Casimir bounds for a Heisenberg magnet on a graph of nine sites and eleven bonds

Site i has spin sᵢ and spin vector Sᵢ (ħ = 1). Enclose the lowest eigenvalue E₀ of
  (a) H = 5S₁·S₂ + 5S₂·S₃ + 5S₂·S₄ + 5S₃·S₅ + 5S₄·S₅ + 5S₄·S₆ + S₄·S₇ + 4S₄·S₈ + 5S₅·S₉ + S₆·S₈ + 4S₇·S₈, with spin 1 on sites 1, 2, 5 and 9; 1/2 on sites 3, 4, 6, 7 and 8
  (b) H = S₁·S₂ + S₂·S₃ + S₂·S₄ + S₃·S₅ + S₄·S₅ + S₄·S₆ + S₄·S₇ + S₄·S₈ + S₅·S₉ + S₆·S₈ + S₇·S₈, with all spins 1

Bounds are rounded outwards (lower ones down, upper ones up). Percentages come from the rounded numbers as printed.

(a) Giving each term its own lowest eigenvalue, E₀ ≥ −205/4. Larger blocks can do better, and the addition of angular momenta solves some of them.

If the spins of two groups of sites add up to p ≥ q, the scalar product of their spin vectors is at least −q(p + 1). Allowing stars (a site with some of its neighbours), write H as the sum of the left sides in
  2S₄·S₆ ≥ −2·(1/2)·(3/2) = −3/2
  3S₇·S₈ ≥ −3·(1/2)·(3/2) = −9/4
  3S₂·(S₁ + S₃) ≥ −3·1·(5/2) = −15/2
  2S₂·(S₁ + S₃ + S₄) ≥ −2·1·3 = −6
  2S₄·(S₂ + S₅ + S₆ + S₈) ≥ −2·(1/2)·4 = −4
  S₄·(S₂ + S₅ + S₆ + S₇ + S₈) ≥ −(1/2)·(9/2) = −9/4
  3S₅·(S₃ + S₉) ≥ −15/2
  2S₅·(S₃ + S₄ + S₉) ≥ −6
  S₈·(S₄ + S₆ + S₇) ≥ −(1/2)·(5/2) = −5/4
The shared terms add up: 2 + 2 + 1 = 5 for S₄·S₆, S₂·S₄; 3 + 1 = 4 for S₇·S₈; 3 + 2 = 5 for S₁·S₂, S₂·S₃, S₃·S₅, S₅·S₉; 2 + 1 + 2 = 5 for S₄·S₅; 2 + 1 + 1 = 4 for S₄·S₈. So E₀ ≥ −153/4 = −38.25.

Over all pairs of a group with total spin S, Σ Sᵢ·Sⱼ = [S(S+1) − Σ sᵢ(sᵢ+1)]/2. Allowing fully connected groups, write H as the sum of the left sides in
  2S₄·S₆ ≥ −3/2
  3S₇·S₈ ≥ −9/4
  2S₂·(S₁ + S₃) ≥ −2·1·(5/2) = −5
  3S₂·(S₁ + S₃ + S₄) ≥ −3·1·3 = −9
  2S₄·(S₂ + S₅ + S₆ + S₈) ≥ −4
  2S₅·(S₃ + S₉) ≥ −5
  3S₅·(S₃ + S₄ + S₉) ≥ −9
  S₄·S₆ + S₄·S₈ + S₆·S₈ ≥ (3/4 − 3·(3/4))/2 = −3/4
  S₄·S₇ + S₄·S₈ + S₇·S₈ ≥ −3/4
Here 2 + 2 + 1 = 5 for S₄·S₆; 3 + 1 = 4 for S₇·S₈; 2 + 3 = 5 for S₁·S₂, S₂·S₃, S₄·S₅, S₃·S₅, S₅·S₉; 3 + 2 = 5 for S₂·S₄; 2 + 1 + 1 = 4 for S₄·S₈. So E₀ ≥ −149/4 = −37.25. Allowing bipartite blocks (two groups with every bond between them) gains nothing.

For an upper bound, take the state with
  S₁ + S₄ (spin 3/2) and S₂ + S₆ (spin 3/2) coupled to spin 0, with scalar product −15/4
  S₃ + S₉ (spin 3/2) and S₅ coupled to spin 1/2 up, with scalar product −5/2 and ⟨S₃ᶻ⟩ = 5/18, ⟨S₅ᶻ⟩ = −1/3, ⟨S₉ᶻ⟩ = 5/9
  the singlet S₇·S₈ = −3/4
In a group of sites at its largest spin p, Sᵢ acts as sᵢ/p times the group's spin, and an inner bond gives sᵢsⱼ. The moments follow from a rule: if spins p and q are coupled to total spin S with Sᶻ = S, the first has the mean z component [S(S+1) + p(p+1) − q(q+1)]/(2S + 2). A bond between separate factors of the state gives ⟨Sᵢᶻ⟩⟨Sⱼᶻ⟩. This gives ⟨H⟩ = 5·(−5/3) + 5·(−5/6) + 5·(−5/6) + 5·(−5/12) + 5·(−5/3) + 4·(−3/4) = −361/12 ≤ −30.0833.

Hence −37.25 ≤ E₀ ≤ −30.0833, a gap of 24% of the trial energy's depth below the spectrum's mean (at 0). Numerically (uncertified) E₀ ≈ −34.2500, so the upper bound has 58% of the slack.

(b) Term by term, E₀ ≥ −22.

Allowing stars, write H as the sum of the left sides in
  S₂·(S₁ + S₃) ≥ −1·3 = −3
  S₄·(S₂ + S₅ + S₆ + S₇ + S₈) ≥ −1·6 = −6
  S₅·(S₃ + S₉) ≥ −3
  S₈·(S₆ + S₇) ≥ −3
So E₀ ≥ −15.

Allowing fully connected groups, write H as the sum of the left sides in
  (1/2)S₂·(S₁ + S₃) ≥ −(1/2)·1·3 = −3/2
  (1/2)S₂·(S₁ + S₃ + S₄) ≥ −(1/2)·1·4 = −2
  (1/2)S₄·(S₂ + S₅ + S₆ + S₇) ≥ −(1/2)·1·5 = −5/2
  (1/2)S₅·(S₃ + S₉) ≥ −3/2
  (1/2)S₅·(S₃ + S₄ + S₉) ≥ −2
  (1/2)S₈·(S₆ + S₇) ≥ −3/2
  (1/2)[S₄·S₆ + S₄·S₈ + S₆·S₈] ≥ (1/2)(0 − 3·2)/2 = −3/2
  (1/2)[S₄·S₇ + S₄·S₈ + S₇·S₈] ≥ −3/2
Here 1/2 + 1/2 = 1 for S₁·S₂, S₂·S₃, S₂·S₄, S₄·S₅, S₄·S₆, S₄·S₇, S₃·S₅, S₅·S₉, S₆·S₈, S₇·S₈, S₄·S₈. So E₀ ≥ −14. Allowing bipartite blocks gains nothing.

For an upper bound, take the state with
  S₂ + S₅ (spin 2) and S₁ + S₃ + S₄ + S₉ (spin 4) coupled to spin 2 down, with scalar product −10 and ⟨S₁ᶻ⟩ = ⟨S₃ᶻ⟩ = ⟨S₄ᶻ⟩ = ⟨S₉ᶻ⟩ = −5/6, ⟨S₂ᶻ⟩ = ⟨S₅ᶻ⟩ = 2/3
  S₈ and S₆ + S₇ (spin 2) coupled to spin 1 up, with scalar product −3 and ⟨S₆ᶻ⟩ = ⟨S₇ᶻ⟩ = 3/4, ⟨S₈ᶻ⟩ = −1/2
This gives ⟨H⟩ = −5/4 − 5/4 − 5/4 − 5/4 − 5/4 + (−5/6)·(3/4) + (−5/6)·(3/4) + (−5/6)·(−1/2) − 5/4 − 3/2 − 3/2 = −34/3 ≤ −11.3333.

Hence −14 ≤ E₀ ≤ −11.3333, a gap of 24% of the trial energy's depth below the spectrum's mean (at 0). Numerically E₀ ≈ −12.2844, so the lower bound has 64% of the slack.